100 spins with all-to-all anisotropic exchange: bounds from sums of squares

100 spins ½ in a fully symmetric state have ferromagnetic couplings along x and antiferromagnetic ones along y, in a field (0, 0, 150). On the 101 states of S = 50, with [S_x, S_y] = iS_z,
H = −2 S_x² + 2 S_y² − 150 S_z.
Bound the lowest eigenvalue E.

Bounds are rounded outwards (lower ones down, upper ones up). Gaps and percentages come from the printed numbers, unless stated otherwise.

A coherent state along the unit vector n has ⟨S_x²⟩ = 2475 n_x² + 25, so ⟨H⟩ = −4950 n_x² + 4950 n_y² − 7500 n_z. At n = (0.65, 0, √0.5775), E ≤ −7790.8. At the unrounded minimum the curvatures of ⟨H⟩/S are 84.36 and 396.0, so harmonic fluctuations would lower its −7790.91 by (√396.0 − √84.36)²/4, to −7819.61 (uncertified). With m the projection on the unrounded best n, the states m = 49 and 48 lie 240 and 478 above m = 50, and |⟨50|H|48⟩| ≈ 111. Mixing m ≥ 48 gives E ≤ −7815.35, m ≥ 46 gives E ≤ −7819.60, m ≥ 42 gives E ≤ −7820.94 and m ≥ 34 gives E ≤ −7821.11.

Berezin–Lieb. H is an integral over coherent-state projectors, which resolve the identity, of a function found by S_x → 51 n_x and S_x² → 51·51.5 n_x² − 25.5. So E is at least that function's minimum on the sphere. The function is −5253 n_x² + 5253 n_y² − 7650 n_z. Adding 5253 (n² − 1) and completing squares, E ≥ −5253 − 3825²/5253 ≥ −8038.2.

Real squares. Adding 2 times the Casimir S_x² + S_y² + S_z² = 2550 gives H + 5100 = 4 S_y² + 2 S_z² − 150 S_z. Completing each square, E ≥ −5100 − 75²/2 ≥ −7912.5. Equality would need the sharp values S_y = 0 and S_z = 37.5, against ΔS_x ΔS_y ≥ |⟨S_z⟩|/2 = 18.75.

Complex squares are positive too, and bring in the commutators:
A = 0.001 S_x + 0.06 iS_y, A†A = 0.000001 S_x² + 0.0036 S_y² − 0.00006 S_z,
B = 2.001 S_z − 74.97, B†B = 4.004001 S_z² − 300.02994 S_z + 5620.5009.
With 2.001 times the Casimir,
H + 5102.55 = 0.001 S_x² + 4.001 S_y² + 2.001 S_z² − 150 S_z = A†A/0.001 + B†B/2.001 + r S_y² − 74.97²/2.001,
where r = 4.001 − 0.06²/0.001 ≈ 0.40 > 0. So E ≥ −5102.55 − 74.97²/2.001 ≥ −7911.40.

Diagonalization gives E ≤ −7821.17, which is about 30.3 below the best coherent state's −7790.91. Gaps are shares of that 30.3. The ground state's unrounded moments give ⟨A†A/0.001⟩ ≈ 38, ⟨B†B/2.001⟩ ≈ 48 and ⟨r S_y²⟩ ≈ 4.4. The harmonic estimate is too high by 5.1%. The best sums of squares of polynomials of degree d in the spin give these bounds, beside the (uncertified) moments of their dual solutions. Each row has its own certificate, which isn't printed, so d = 1 can beat the rounded squares above.
d | operators | E ≥ | gap | ⟨S_x²⟩ | ⟨S_y²⟩ | ⟨S_z²⟩ | ⟨S_z⟩ | time
1 | 4 | −7911.28 | 297% | 1146.17 | 0.31 | 1403.52 | 37.46 | 20 ms
2 | 9 | −7825.31 | 14% | 1032.45 | 9.38 | 1508.17 | 38.53 | 60 ms
3 | 16 | −7821.90 | 2.4% | 1038.31 | 10.50 | 1501.19 | 38.44 | 0.1 s
4 | 25 | −7821.35 | 0.59% | 1040.86 | 10.77 | 1498.36 | 38.41 | 0.4 s
exact | – | −7821.18 | – | 1042.04 | 10.88 | 1497.08 | 38.39 | –

For other spins, with the linear terms multiplied by S/50, the energy, that scale and each method's gap are below. The row S = 50 uses the figures above, and the others unrounded ones.
S | E ≤ | scale | Berezin–Lieb | real squares | d = 1 | d = 2
25/2 | −495.7 | 12.6 | 410% | 139% | 131% | 2.9%
25 | −1960.3 | 17.9 | 600% | 239% | 232% | 14%
50 | −7821.1 | 30.3 | 716% | 301% | 297% | 14%
100 | −31264.9 | 58.4 | 741% | 317% | 315% | 7.1%